Weighted clusters for the SU(3) Heisenberg model on a modulated hyperkagome lattice, J = (1, 0.5)

SU(3) spins, each with three colours, sit on an infinite hyperkagome lattice with a periodic pattern of couplings. Its 3D cell has six sites (A1 to A4, B1, B2), and A2(0,0,−1) is A2 shifted by (0,0,−1) cells. Each cell's twelve bonds form two symmetry classes:
class 1, J₁ = 1: A1–A2(0,0,−1), A1–A3, A2–A4, A3–A4(0,1,0) (making chains)
class 2, J₂ = 0.5: A1–B1, A1–B2(0,0,−1), A2–B1, A2–B2, A3–B1, A3–B2(1,1,0), A4–B1, A4–B2(1,0,0) (making a connected net)
H = Σ J Pᵢⱼ counts each bond once. Pᵢⱼ swaps two sites' colours. Bound the ground-state energy per site, e.

Bounds are rounded outwards (lower ones down, upper ones up). Unless stated otherwise, gaps and percentages come from the printed numbers.

Let p₁, p₂ be the means of ⟨P⟩ over each class. Then e = (2/3)p₁ + (2/3)p₂. The contents of Young diagrams with at most three rows show 2p₁ + 2p₂ ≥ −2 on a four-arm star (A1, A3, B1, A2(0,0,−1), B2(0,0,−1)). Multiplying by 1/3 gives e ≥ −0.6667.

Any state bounds e from above. These repeat a unit along the given cell vectors, perhaps with commuting or disjoint gates on top, so that interval arithmetic can evaluate them on the infinite lattice.
optimized unit | repeated by | e ≤
six unentangled spins | (1,0,0) (0,1,0) (0,0,1) | 10⁻⁶
two 9-site clusters | (1,1,0) (1,0,1) (1,−1,−1) | −0.4402
two 9-site clusters joined by five 3-site gates | (1,1,0) (1,0,1) (1,−1,−1) | −0.4687

For Anderson's cluster bound, spread one cell's total couplings, 4 for p₁ and 4 for p₂, over the matching terms in a cluster, to make an operator W. Averaged over its symmetry copies, ⟨W⟩ = 6e in the ground state, so e ≥ λ/6 for its lowest eigenvalue λ. The weights can be tuned, and other terms added with weights that cancel over equivalent places, since neither changes that average. These are five of 38 clusters tried with tuned weights, each the best trade-off of bound and simplicity in its size range, except IV, picked as a weaker contrast:
I, A1 with its four neighbours: A1, A3, A2(0,0,−1), B1, B2(0,0,−1)
II, a triangle with four of its six neighbours: A1, A3, B1, A2(0,0,−1), A4(0,1,0), B2(0,0,−1), B2(1,1,0)
III, A1 with its four neighbours and four further sites: A1, A3, A2(0,0,−1), B1, B2(0,0,−1), A4(0,1,0), A4(0,0,−1), B1(0,0,−1), B2(1,1,0)
IV, B1 with its four neighbours and four further sites: B1, A1, A2, A3, A4, B2, B2(1,0,0), B2(0,0,−1), B2(1,1,0)
V, a class-2 bond with its five neighbours and four further sites: A1, B1, A3, A4, A2, B2(0,0,−1), A2(0,0,−1), A4(0,1,0), B2(1,1,0), A4(0,0,−1), B1(0,0,−1)

The table has certified lower bounds on e, with the number of free weights in brackets. The gap is from a row's best bound to the best trial state's energy, relative to 0.9131, that state's depth below the infinite-temperature energy 4/9.
cluster | sites | bonds by class | equal weights | tuned weights | added pair terms | added three-site terms | gap | seconds
I | 5 | 2+4 | −0.8510 | −0.6667 (1) | none free | none free | 22% | 0.1
II | 7 | 3+6 | −0.8353 | −0.6626 (3) | −0.6621 (4) | −0.6605 (8) | 21% | 0.4
III | 9 | 4+8 | −0.7790 | −0.6533 (4) | −0.6412 (9) | −0.6362 (25) | 18% | 2
IV | 9 | 2+8 | −0.8991 | −0.8987 (1) | none free | none free | 47% | 0.4
V | 11 | 5+10 | −0.8388 | −0.6279 (13) | −0.6249 (34) | not run | 17% | 15
On V, tuned weights close 57% of the gap from −0.8388 and added pair terms 0.81%. The 7 sites of II beat the 9 of IV by 0.2382.

Number the sites of V from 1 to 11. Each row's terms share its weight evenly.
for | terms | equal weight | mean in a ground state of that W | tuned weight
p₁ | 1–3 | 0.8 | −0.233 | 1.356
p₁ | 1–7 | 0.8 | −0.451 | 1.472
p₁ | 3–8 | 0.8 | −0.877 | 0.549
p₁ | 4–5 | 0.8 | −1.000 | −0.015
p₁ | 7–10 | 0.8 | −0.673 | 0.638
p₂ | 1–2 | 0.4 | 0.018 | 0.871
p₂ | 1–6 | 0.4 | −0.819 | 0.634
p₂ | 2–3 | 0.4 | 0.096 | 0.601
p₂ | 2–4 | 0.4 | −0.924 | 0.214
p₂ | 2–5 | 0.4 | −0.924 | 0.215
p₂ | 3–9 | 0.4 | −0.800 | 0.477
p₂ | 6–7 | 0.4 | −0.297 | 0.486
p₂ | 7–11 | 0.4 | −0.494 | 0.556
p₂ | 8–9 | 0.4 | −0.989 | −0.046
p₂ | 10–11 | 0.4 | −0.980 | −0.008
Equal weights let p₂ be −0.989 on 8–9 but 0.096 on the equivalent 2–3. Tuning gives these two terms the weights −0.046 and 0.60, and both means become −0.441 in a mixture of the tuned W's lowest states. For the Young diagrams [5,3,3], [4,4,3], [5,4,2], [6,3,2], [7,2,2], W's lowest levels are −3.7679, −3.7673, −3.7658, −3.7211, −3.6675, and no other sector goes below the least of them. With these rounded weights, interval Cholesky factorization proves W ≥ −3.7680, so e ≥ −0.6280. The table's −0.6279 comes from a separate certificate, with the weights tuned to seven decimals.

That optimum still tells apart operators that the lattice makes equivalent. Added terms equalize the sets (a), (b) and (c) in turn, each the best of up to four tried, using five of the 21 further free weights.
set | added terms | mean just before its turn | weight
(a) | P on 4–7 | 0.267 | 0.035
(a) | P on 5–8 | 0.061 | −0.035
(b) | P on 2–10 | 0.184 | −0.004
(b) | P on 3–11 | 0.288 | 0.019
(b) | P on 6–8 | 0.026 | −0.055
(b) | P on 7–9 | 0.309 | 0.04
(c) | P on 4–8 | −0.014 | −0.035
(c) | P on 5–7 | 0.296 | 0.035
The 15 earlier weights are now 1.32, 1.483, 0.548, −0.015, 0.664, 0.862, 0.586, 0.595, 0.2, 0.2, 0.485, 0.521, 0.592, −0.033, −0.008. With this rounding, W ≥ −3.7555, so e ≥ −0.6260, a gain of 0.002. With unrounded weights, the three steps bring 13%, 41% and 46% of the gain. The table's −0.6249 comes from a separate certificate, with all 34 free weights tuned to seven decimals.

The best lower bound is the table's entry for V with added pair terms, whose certificate isn't printed. So −0.6249 ≤ e ≤ −0.4687, which is 0.4687 to 0.6249 below the unentangled state's 0.
uncertified mean | optimum of cluster V | best trial state | difference × coefficient in e
p₁ | −0.4940 | −0.4795 | 0.0097
p₂ | −0.4434 | −0.2236 | 0.1465
The last column adds up to 0.1562, which is cluster V's gap.

Retuning cluster III, without added terms, at other values of J₂ gives these bounds, beside its uncertified means:
J₂ | e ≥ | p₁ | p₂
−0.1 | −0.5631 | −0.76 | 0.42
0.1 | −0.4803 | −0.74 | 0.12
0.3 | −0.5238 | −0.55 | −0.40
0.7 | −0.8078 | −0.36 | −0.61
0.9 | −0.9765 | −0.29 | −0.65
1.3 | −1.3360 | −0.21 | −0.69
Used as a trial state at another J₂, the original ground state has energy e + ((4/3)p₂)(J₂ − 0.5), which can't be below that row's bound. Since e ≤ −0.4687, J₂ = 1.3 gives p₂ ≥ (−1.3360 + 0.4687)/(16/15) ≥ −0.814 and J₂ = 0.1 gives p₂ ≤ (−0.4803 + 0.4687)/(−8/15) ≤ 0.022.